Building a superpotential for a double Gaussian well, one function at a time

In the continuum in three dimensions, H = −∇² + V(r) (ħ = 1, mass ½), with V(r) = −50e^(−r²) − 30e^(−4r²). Bound the lowest level E with ℓ = 0 and with ℓ = 1 by factorizing H. Errors are relative to the binding energy.

Bounds are rounded outwards (lower ones down, upper ones up). Errors come from the printed numbers, unless stated otherwise.

For ℓ = 0 and any φ(r), let A = d/dr − 1/r + φ. On reduced radial functions H = A†A + L, where L = V + φ′ + 2φ/r − φ², so E ≥ inf L (Barta), as A†A ≥ 0. If the solution of Au = 0 has a finite norm and energy, it gives the upper bound ⟨L⟩. Maximizing inf L is a convex problem. Of 27 candidate terms, each step adds the one that does best and can be rounded and proved in interval arithmetic, with near ties going to the shorter formula. A few of the others, picked by rank, are compared with it, using unrounded and uncertified optima. The tables give each step's bounds, L at a few radii, and the time to round and prove the lower bound. Errors are measured from the middle of the node count's interval.

1. Alone, r/(1 + r²) leaves an error of 0.95%. Using r e^(−r²) instead would make it 1.8 times as large, and using r/√(0.25 + r²) instead would make it 3.5 times as large. With φ = 11.2r/(1 + r²), L = 33.6/(1 + r²) − 147.84r²/(1 + r²)² − 50e^(−r²) − 30e^(−4r²) ≥ −47.06, tightest at r ≈ 0.37. Here u = r (1 + r²)^(−5.6).
2. Adding r/√(1 + r²) removes 94% of the error. That gain would be 75% as large with r e^(−4r²), under 1% with 1/√r and under 1% with a constant. With φ = 7.46r/(1 + r²) + 3.659r/√(1 + r²), L = 10.977/√(1 + r²) + 22.38/(1 + r²) − 13.388281r²/(1 + r²) − 58.25128r²/(1 + r²)^(3/2) − 70.5716r²/(1 + r²)² − 50e^(−r²) − 30e^(−4r²) ≥ −46.644, tightest at r ≈ 0.12 and 0.50. Here u = r (1 + r²)^(−3.73) exp(−3.659√(1 + r²)).
3. Adding r e^(−r²) removes 54% of the error. That gain would be 58% as large with r/√(0.25 + r²), 7.9% with e^(−r) and 1.4% with 1/r. With φ = 9r/(1 + r²) + 3.44r/√(1 + r²) − 1.306r e^(−r²), L = 10.32/√(1 + r²) + 27/(1 + r²) − 11.8336r²/(1 + r²) − 65.36r²/(1 + r²)^(3/2) − 99r²/(1 + r²)² − 53.918e^(−r²) + 2.612r²e^(−r²) + 8.98528r²e^(−r²)/√(1 + r²) + 23.508r²e^(−r²)/(1 + r²) − 1.705636r²e^(−2r²) − 30e^(−4r²) ≥ −46.63, tightest at r ≈ 0.28.
4. Adding r e^(−4r²) removes 79% of the error. That gain would be 89% as large with r/√(0.25 + r²). With φ = 29r/(1 + r²) − 5.662r/√(1 + r²) − 10.658r e^(−r²) − 1.5496r e^(−4r²), φ′ = −29(1 + r)(r − 1)/(1 + r²)² − 5.662/(1 + r²)^(3/2) + 10.658(2r² − 1)e^(−r²) + 1.5496(8r² − 1)e^(−4r²) and L ≥ −46.6204, tightest at r ≈ 0.27 and 0.59.
5. Adding r/√(0.25 + r²) removes 82% of the error. That gain would be 96% as large with r/(0.25 + r²). With φ = 24.3r/(1 + r²) − 3.226r/√(1 + r²) − 8.529r e^(−r²) − 1.0493r e^(−4r²) − 0.18423r/√(0.25 + r²), φ′ = −24.3(1 + r)(r − 1)/(1 + r²)² − 3.226/(1 + r²)^(3/2) + 8.529(2r² − 1)e^(−r²) + 1.0493(8r² − 1)e^(−4r²) − 0.36846/(1 + 4r²)^(3/2) and L ≥ −46.61835, tightest at r ≈ 0.33 and 0.61.

A validated node count gives −46.6178937 < E < −46.6178936.
step | lower | error | upper | error | L(0.06) | L(0.2) | L(0.35) | L(0.54) | L(0.9) | time
1 | −47.06 | 0.95% | −46.585 | 0.071% | −46.44 | −46.76 | −47.05 | −46.53 | −41.41 | 10 ms
2 | −46.644 | 0.056% | −46.61718 | 0.0015% | −46.643 | −46.642 | −46.638 | −46.642 | −45.710 | 30 ms
3 | −46.63 | 0.026% | −46.617801 | 0.00020% | −46.602 | −46.624 | −46.627 | −46.622 | −46.332 | 40 ms
4 | −46.6204 | 0.0054% | u ∉ L² | – | −46.6103 | −46.6189 | −46.6189 | −46.6196 | −46.5872 | 80 ms
5 | −46.61835 | 0.00098% | u ∉ L² | – | −46.61807 | −46.61773 | −46.61832 | −46.61808 | −46.61245 | 0.2 s

Refitting without one term multiplies the final unrounded error by 73 (r/(1 + r²)), 4.5 (r/√(1 + r²)), 11 (r e^(−r²)), 7.5 (r e^(−4r²)) and 5.5 (r/√(0.25 + r²)). At step 4 the dual optimum (uncertified), the lowest-energy distribution that these terms can't rule out, puts probabilities 0.671, 0.324 and 0.005 at r ≈ 0.267, 0.580 and 1.13. Its ⟨r⟩ ≈ 0.373 and ⟨V⟩ ≈ −60.6 compare with the true 0.369 and −60.5.

For ℓ = 1, L = V + φ′ + 4φ/r − φ².

1. Alone, r/(1 + r²) leaves an error of 2.0%. Using r e^(−r) instead would make it 2.4 times as large, and using r e^(−r²) instead would make it 2.7 times as large. With φ = 10.5r/(1 + r²), L = 52.5/(1 + r²) − 131.25r²/(1 + r²)² − 50e^(−r²) − 30e^(−4r²) ≥ −29, tightest at r ≈ 0.54. Here u = r² (1 + r²)^(−5.25).
2. Adding r e^(−0.5r) removes 89% of the error. That gain would be 93% as large with r/√(4 + r²). With φ = 6.6r/(1 + r²) + 4.125r e^(−0.5r), L = 20.625e^(−0.5r) − 2.0625r e^(−0.5r) + 33/(1 + r²) − 17.015625r²e^(−r) − 54.45r²e^(−0.5r)/(1 + r²) − 56.76r²/(1 + r²)² − 50e^(−r²) − 30e^(−4r²) ≥ −28.491, tightest at r ≈ 0.39 and 0.76. Here u = r² (1 + r²)^(−3.3) exp(16.5e^(−0.5r) + 8.25r e^(−0.5r)).
3. Adding r e^(−r²) removes 19% of the error. That gain would be 64% as large with r e^(−10r). With φ = 10r/(1 + r²) + 2.7r e^(−0.5r) − 2.054r e^(−r²), L = 13.5e^(−0.5r) − 1.35r e^(−0.5r) + 50/(1 + r²) − 7.29r²e^(−r) − 54r²e^(−0.5r)/(1 + r²) − 120r²/(1 + r²)² − 60.27e^(−r²) + 4.108r²e^(−r²) + 11.0916r²e^(−r(0.5 + r)) + 41.08r²e^(−r²)/(1 + r²) − 4.218916r²e^(−2r²) − 30e^(−4r²) ≥ −28.479, tightest at r ≈ 0.42 and 0.88.

A validated node count gives −28.426295 < E < −28.426294.
step | lower | error | upper | error | L(0.2) | L(0.34) | L(0.52) | L(0.74) | L(1) | time
1 | −29 | 2.0% | −28.363 | 0.22% | −27.98 | −28.57 | −28.99 | −28.36 | −25.51 | 8 ms
2 | −28.491 | 0.23% | −28.4252 | 0.0039% | −28.135 | −28.477 | −28.454 | −28.489 | −28.147 | 30 ms
3 | −28.479 | 0.19% | −28.42616 | 0.00047% | −28.073 | −28.437 | −28.456 | −28.448 | −28.439 | 40 ms

At step 3 the dual optimum (uncertified), the lowest-energy distribution that these terms can't rule out, puts probabilities 0.733 and 0.267 at r ≈ 0.436 and 0.838. Its ⟨r⟩ ≈ 0.543 and ⟨V⟩ ≈ −47.7 compare with the true 0.542 and −47.6.

These factorizations alone put the excitation energy between 18.138 and 18.193.